Four protons and four neutrons in the 0f7/2 shell with an attraction in J = 7 pairs alone: bounds on the lowest I = 0, T = 0 level

Four protons and four neutrons occupy one j = 7/2 orbit, a finite basis of 16 states. In MeV,
H = −n₇,
where n_J counts the pairs of angular momentum J = 0, …, 7 (isospin 1 for even J, 0 for odd). The lowest level thus has as many J = 7 pairs as its quantum numbers permit. Bound E, the lowest of the six levels with total spin I = 0 and isospin T = 0.

After allowing for any numerical error, bounds are rounded outwards (lower ones down, upper ones up), and the certificate's collected terms down. Gaps and percentages come from the printed numbers.

⟨H⟩ depends only on the mean n_J ≥ 0, so minimizing it under any conditions that every state obeys bounds E from below. There are 8·7/2 = 28 pairs, so E ≥ 28·(−1) = −28. Written as a sum over pairs, T² fixes Y = n₀ + n₂ + n₄ + n₆ at T(T + 1)/2 + 3·8·6/8 = 18. Likewise I² fixes X = 2 n₁ + 6 n₂ + 12 n₃ + 20 n₄ + 30 n₅ + 42 n₆ + 56 n₇ at I(I + 1) + 8·6·j(j + 1) = 756. These sum rules give −10.00, at n₂ = 82/7, n₄ = 44/7 and n₇ = 10.

The square of the rank-k multipole operator (k = 2, …, 7) can't be negative. Recoupled into pairs, it is G_k = 8 + 2 Σ R_k(J) n_J ≥ 0, with R_k(J) = −8(−1)^J{7/2 7/2 J; 7/2 7/2 k} (a 6j symbol). The isovector one (k ≥ 1) is G′_k = 24 + 2 (Σ_(J even) − 3 Σ_(J odd)) R_k(J) n_J ≥ 0. The SO(5) quasi-spin Casimir gives n₀ = [(8 − v)(14 − v)/4 + t(t + 1)]/8 at seniority v and reduced isospin t. State counting allows (v, t) = (0, 0), (4, 0), (6, 1) and (8, 0), with n₀ = 7/2, 5/4, 3/4 and 0, so n₀ ≤ 7/2.

Of these 14 inequalities the minimum violates three. Each step imposes the violated one that raises the bound most. Only the closest runners-up are named, and bounds come from the unrounded minima.
1. G′₁ = 24 − (126 n₀ − 354 n₁ + 102 n₂ − 234 n₃ + 46 n₄ − 18 n₅ − 42 n₆ + 294 n₇)/63 is −416/9 there. Imposing G′₁ ≥ 0 gives E ≥ −6.63, at n₀ = 9, n₁ = 91/27, n₆ = 9 and n₇ = 179/27. In its place, G₇ (which was −3.8) would give −9.18 and G₆ (which was −4.0) would give no gain.
2. G₃ = 8 − (462 n₀ + 286 n₁ + 22 n₂ − 186 n₃ − 202 n₄ + 6 n₅ + 238 n₆ − 98 n₇)/231 is −20.6 there. Imposing G₃ ≥ 0 gains nothing, but moves the minimum to n₁ = 91/27, n₂ = 773/81, n₄ = 155/99, n₆ ≈ 6.89 and n₇ = 179/27.
3. G′₂ = 24 + (210 n₀ − 510 n₁ + 98 n₂ − 30 n₃ − 70 n₄ + 330 n₅ − 70 n₆ − 294 n₇)/105 is −7.66 there. Imposing G′₂ ≥ 0 gives E ≥ −6.37, at n₀ = 7/37, n₁ ≈ 2.21, n₂ ≈ 10.28, n₃ ≈ 1.43, n₆ ≈ 7.53 and n₇ ≈ 6.37. In its place, G₆ (which was −2.0) would give no gain.
4. G₄ = 8 + (1386 n₀ + 506 n₁ − 462 n₂ − 606 n₃ + 154 n₄ + 618 n₅ − 462 n₆ + 98 n₇)/693 is −2.23 there. Imposing G₄ ≥ 0 gives E ≥ −6.36, at n₀ ≈ 0.793, n₁ ≈ 2.14, n₂ ≈ 9.07, n₃ ≈ 1.51, n₄ ≈ 0.831, n₆ ≈ 7.31 and n₇ ≈ 6.35.
Now all 14 hold. For a certificate, subtract the conditions with rounded multipliers, collect terms, and give all 28 pairs the lowest coefficient:
H ≥ H − 0.08979 G′₁ − 0.02283 G₃ − 0.03706 G′₂ − 0.006523 G₄ − 0.4321 (Y − 18) + 0.00346 (X − 756)
≥ 1.8828 − 0.2941 n₀ − 0.2942 n₁ − 0.2941 n₂ − 0.2941 n₃ − 0.2941 n₄ − 0.0436 n₅ − 0.2941 n₆ − 0.2941 n₇
≥ 1.8828 − 28·0.2942 ≥ −6.36.
Leaving out one group at a time, the linear program falls to −8.88 without the G′_k, to −6.42 without the odd-rank G_k and to −6.37 without the even-rank G_k, and can spare seniority.

Trial states in this sector bound E from above. The one of seniority 0, with n_J ≈ 3.50, 0.83, 2.69, 1.94, 4.83, 3.06, 6.98, 4.17, gives E ≤ −4.16. One of greatest G₂, with n_J ≈ 2.67, 1.38, 4.22, 1.78, 4.48, 1.69, 6.62, 5.14, gives E ≤ −5.14. The best I = 0, T = 0 vector in 390 determinants (70 ms), with n_J ≈ 2.51, 1.42, 4.37, 1.80, 4.52, 1.62, 6.61, 5.16, gives E ≤ −5.157. The best vector's excess of 1.203 MeV over −6.36 comes from the certificate's terms (multiplier times value in the unrounded state), led by 0.2506·1.62 for n₅ (34%), 0.08979·4.06 for G′₁ (30%), 0.03706·8.96 for G′₂ (28%), 0.006523·8.35 for G₄ (5%) and 0.02283·1.55 for G₃ (3%).

For O of the form a†a†a† (T1) or a†a†a (T2), the three-body terms of O†O + OO† ≥ 0 cancel, which leaves 37 matrix conditions on the n_J, of size ≤ 8. Step 4 violates 27, above all T2 at rank 3/2 and isospin 1/2. That one implies 91 n₀ − 21 n₁ + 9 n₂ − 29 n₃ + 43 n₄ + 166 n₅ − 39 n₆ − 26 n₇ ≥ 0, where step 4 has −349, and this cut alone gives −6.30. With all 37, a minimum (uncertified) has n_J ≈ 2.00, 1.49, 5.39, 1.80, 3.82, 1.45, 6.79, 5.25.
conditions | E ≥ | gap | time
sum rules | −10.00 | 489% | <1 ms
linear program | −6.36 | 122% | 1 ms
+ T1 | −5.42 | 27% | 20 ms
+ T2 | −5.250 | 9.4% | 40 ms
Gaps to the upper bound are shares of the 0.990 MeV of binding below −4.167, the mean energy of all T = 0 states. So −5.250 ≤ E ≤ −5.157 MeV, with the lower bound from the T2 row, whose own certificate isn't printed.

For 8 nucleons and I = 0, each isospin has its own value of Y, and so its own two lower bounds and upper bound:
T | levels | linear program | + T1, T2 | E ≤
0 | 6 | −6.36 | −5.25 | −5.15
1 | 2 | −5.90 | −4.67 | −3.36
2 | 3 | −5.00 | −3.79 | −3.53
4 | 1 | 0.00 | 0.00 | 0.01
This proves that T = 0 lies lowest, by at least 0.48 MeV.